Lowest energy at 2 flux quanta per cell in a hexagonal lattice with plane group p3m1

A spinless charge in the infinite plane has H = (−i∇ − A)² + V, with

V = 0.1 C₁ + 0.05 C₂
C₁ = sin x − sin y − sin(x − y)
C₂ = cos(2x − y) + cos(x − 2y) + cos(x + y)

The coordinates are the phases bᵢ·r of the cell's reciprocal basis, so ∇² = ∂x² + ∂x∂y + ∂y², with energies in units of ħ²b₁²/2m. Reciprocal vectors G = (h, j) have integer entries, and |G|² = h² + hj + j². Lengths are in units of 1/b₁. The field B = curl A is uniform, and B times the cell's area is 2π × 2. Bound the bottom E₀ of the spectrum.

Bounds are rounded outwards (lower ones down, upper ones up) unless marked ≈, and the factors exp(−X/2) and √(1 − exp(−X)) below are rounded up. Percentages come from the printed numbers.

The cell's area is 4π²/√0.75, so B ≈ 0.27566445, and without V the Landau levels are (2n + 1)B. Term by term V ≥ −(0.1×3 + 0.05×3) = −0.45, and subdividing the cell proves V ≥ v = −0.165. Hence E₀ ≥ B + v ≥ 0.1106. By the diamagnetic inequality, E₀ is also at least its value with no field, which plane waves put above −0.0151. To mix the two, let K = (−i∇ − A)² ≥ B and write H = 0.9K + (0.1K + V). The bracket is at least the bottom of −0.1∇² + V, which plane waves put above −0.0818. So E₀ ≥ 0.9B − 0.0818 ≥ 0.1662, better than either.

Let P project on the lowest Landau level. It turns a wave exp(iG·r) into exp(−X/2) times a unitary, with X = |G|²/2B. These are the waves of V and V²:

wave | G² | sum of coefficients' sizes ≤ | X | exp(−X/2) ≤
C₁ | 1 | 3 | 1.814 | 0.404
C₂ | 3 | 3 | 5.44 | 0.066
C₃ = cos x + cos y + cos(x − y) | 1 | 3 | 1.814 | 0.404
C₄ = cos 2x + cos 2y + cos(2x − 2y) | 4 | 3 | 7.26 | 0.027
C₅ = sin 2x − sin 2y − sin(2x − 2y) | 4 | 3 | 7.26 | 0.027
C₆ = sin(3x − 2y) − sin(3x − y) + sin(2x − 3y) − sin(2x + y) − sin(x − 3y) + sin(x + 2y) | 7 | 6 | 12.7 | 0.002
C₇ = cos 3x + cos 3y + cos(3x − 3y) | 9 | 3 | 16.3 | 0.001
C₈ = cos(4x − 2y) + cos(2x − 4y) + cos(2x + 2y) | 12 | 3 | 21.8 | 0.001

So ‖PVP‖ ≤ 0.3×0.404 + 0.15×0.066 = 0.1311. Each wave leaks out of the level with amplitude √(1 − exp(−X)), so the squared coupling to higher levels is at most (0.3×0.915 + 0.15×0.998)² ≤ 0.1800. It's also at most ‖PV²P‖, and
V² = 0.01875 + 0.01 C₁ + 0.0125 C₂ − 0.01 C₃ − 0.005 C₄ − 0.01 C₅ − 0.005 C₆ + 0.0025 C₇ + 0.00125 C₈
makes that at most 0.01875 + 0.03×0.404 + 0.0375×0.066 + 0.03×0.404 + 0.015×0.027 + 0.03×0.027 + 0.03×0.002 + 0.0075×0.001 + 0.00375×0.001 ≤ 0.0468. The two blocks of H are at least B − 0.1311 ≥ 0.14456 and 3B + v ≥ 0.66199. The 2×2 matrix with that diagonal and squared coupling 0.0468 gives E₀ ≥ 0.0660, which is no improvement. From above, the level's Gaussian state damps each wave by exp(−X). Centred at (4/3, 2/3)π, where C₁ ≈ −2.60 and C₂ ≈ 3.00, it gives E₀ ≤ 0.2340.

The unitaries for (1, 0) and (0, 1) commute up to exp(±2πi × 1/2), so they reduce to 2×2 clock and shift matrices, times phases exp(iθ₁) and exp(iθ₂). Now let P keep N levels. At each θ, Ritz's method gives an upper bound. Any E < (2N + 1)B + v is a lower one if no eigenvalue falls below it on subtracting [PV²P − (PVP)²]/[(2N + 1)B + v − E] (Schur). The best state's energy is stationary in θ, so a grid of half-spacing δ misses it by at most ½Σ|V(G)|(|h| + |j|)²δ² ≈ 0.850δ², an allowance that the lower bounds include.

N | (2N + 1)B + v | E₀ ≥ | E₀ ≤ | width/(B − E₀) | allowance for θ | time
1 | 0.66 | 0.1883 | 0.2094 | 29% | 8.0×10⁻⁵ | 1.2 s
2 | 1.21 | 0.1995 | 0.2094 | 14% | 8.0×10⁻⁵ | 1.2 s
4 | 2.32 | 0.20241 | 0.20335 | 1.3% | 8.9×10⁻⁶ | 1.5 s
8 | 4.52 | 0.20283 | 0.20316 | 0.45% | 8.9×10⁻⁶ | 2.0 s
32 | 17.75 | 0.2028503 | 0.2028593 | 0.012% | 8.9×10⁻⁶ | 7.8 s

So 0.2028503 ≤ E₀ ≤ 0.2028593, and the lattice lowers the energy by between 0.0728051 and 0.0728142. The lowest level's upper bound alone finds 91% of the proved 0.0728051. At other fields:

flux quanta | B | E₀ | B − E₀
0 | 0 | [−0.0151, −0.0150] | [0.0150, 0.0151]
1 | 0.13783 | [0.0867, 0.0871] | [0.0507, 0.0512]
2 | 0.27566445 | [0.2028503, 0.2028593] | [0.0728051, 0.0728142]
4 | 0.55133 | [0.4470, 0.4472] | [0.1041, 0.1044]